The saturation field of the spin-(1, ½) XXZ comb with single-ion anisotropy and biquadratic exchange

Each cell n ∈ ℤ has spins aₙ and bₙ of lengths 1 and ½ (ħ = 1), and

H = H₀ − h Sᶻ_total, with H₀ = Σₙ [aˣₙaˣₙ₊₁ + aʸₙaʸₙ₊₁ + 3 aᶻₙaᶻₙ₊₁ + 0.75 (aˣₙbˣₙ + aʸₙbʸₙ) + 2.25 aᶻₙbᶻₙ − 0.25 (aᶻₙ)² − (aₙ·aₙ₊₁)²].

Bracket h_sat, the least h at which the polarized state is a ground state.

Bounds and percentage ranges are rounded outwards (lower ends down, upper ends up), but values after ≈ are rounded to the nearest. Excesses come from the printed numbers.

The polarized state has ⟨H₀⟩ = 3 × 1 + 2.25 × 1/2 − 0.25 × 1 − 1 = 2.875 per cell. A magnon (one spin lowered by a step) of momentum k costs an eigenvalue of h + T, where the Hermitian matrix T has

T_aa = −6.875 + 2 cos k, T_bb = −2.25, T_ab = 0.375√2.

With u = cos k, det(h + T) = h² + 2uh − 9.125h − 4.5u + 15.1875. This is h² − 7.125h + 10.6875 at k = 0 and h² − 11.125h + 19.6875 at k = π. Over all k, the largest root in h occurs at k = π. Below it a magnon lowers the energy, so h_sat ≥ h₁ = (89 + √2881)/16 ≈ 8.91718.

N magnons that change H₀ by E prove h_sat ≥ −E/N. A site named twice is lowered twice. On Bloch sums of the magnon pairs a₁a₁, a₁a₂, a₁a₃ and a₁a₄ with momentum 0, H₀ changes by [[−18.25, 4, 0, 0], [4, −11.75, 2, 0], [0, 2, −13.75, 2], [0, 0, 2, −13.75]], with lowest level at most −20.2855, so h_sat ≥ 10.1427, above h₁. Each row below limits the span from the first magnon to the last, in sites ordered a₁, b₁, a₂, …, which cramps the larger N.

N | greatest span | states | momentum | mean span | h_sat ≥ | above h₁?
2 | 48 | 97 | 0 | 0.5 | 10.1595 | yes
3 | 24 | 600 | π | 12.6 | 9.7071 | yes
4 | 12 | 644 | 0 | 8.1 | 9.9584 | yes
5 | 8 | 404 | π | 7.7 | 8.5395 | no
6 | 6 | 144 | 0 | 5.8 | 6.5350 | no

The two magnons favour a₁a₁ (77%), a₁a₂ (20%) and a₁a₃ (2.4%), with the rest spread over other configurations.

From above, H is the sum of the translates of

K = aˣ₁aˣ₂ + aʸ₁aʸ₂ + 3 aᶻ₁aᶻ₂ + (3/4) (aˣ₁bˣ₁ + aʸ₁bʸ₁) + (9/4) aᶻ₁bᶻ₁ − (1/8) [(aᶻ₁)² + (aᶻ₂)²] − (a₁·a₂)² − h[(1/2) (aᶻ₁ + aᶻ₂) + bᶻ₁],

whose polarized state lies below all its states with 1, 2, 3 and 4 magnons beyond h ≈ 9.230, 10.836, 5.448 and 1.890 respectively (no larger number needs more than the highest of these), so h_sat ≤ 10.836. Longer runs of sites, and added terms that cancel between translates, give these upper bounds:

best cluster tried of each length | equal shares | best terms added | excess over 10.1595 | time
a₁b₁a₂ | 10.836 | 10.554 | 3.9% | 0.04 s
a₁…b₂ | 10.553 | 10.553 | 3.9% | 0.05 s
a₁…a₃ | 13.221 | 10.312 | 1.5% | 0.1 s
a₁…b₃ | 12.737 | 10.312 | 1.5% | 0.2 s
a₁…a₄ | 12.687 | 10.217 | 0.57% | 1 s

So 10.1595 ≤ h_sat ≤ 10.217, which exceeds h₁ by 13.9 to 14.6%. The lower bound comes from the row with N = 2 and greatest span 48, and the upper from the row a₁…a₄, by separate certificates that are not printed.

With coupling g on (aₙ·aₙ₊₁)², and 2, 3 and 4 magnons kept within spans of only 32, 16 and 10 sites, which can understate or hide their binding:

g | h₁ | reached at | from 2 to 4 magnons | best upper bound on a₁…b₃
−0.25 | (89 + √2881)/16 ≈ 8.9172 | k = π | not needed | 8.9172
−0.5 | (89 + √2881)/16 ≈ 8.9172 | k = π | 9.0059 (N = 2) | 9.0742
−1.5 | (89 + √2881)/16 ≈ 8.9172 | k = π | 11.3845 (N = 2) | 11.5536
−2 | (89 + √2881)/16 ≈ 8.9172 | k = π | 12.6216 (N = 2) | 12.7987
−3 | (89 + √2881)/16 ≈ 8.9172 | k = π | 15.1079 (N = 2) | 15.2927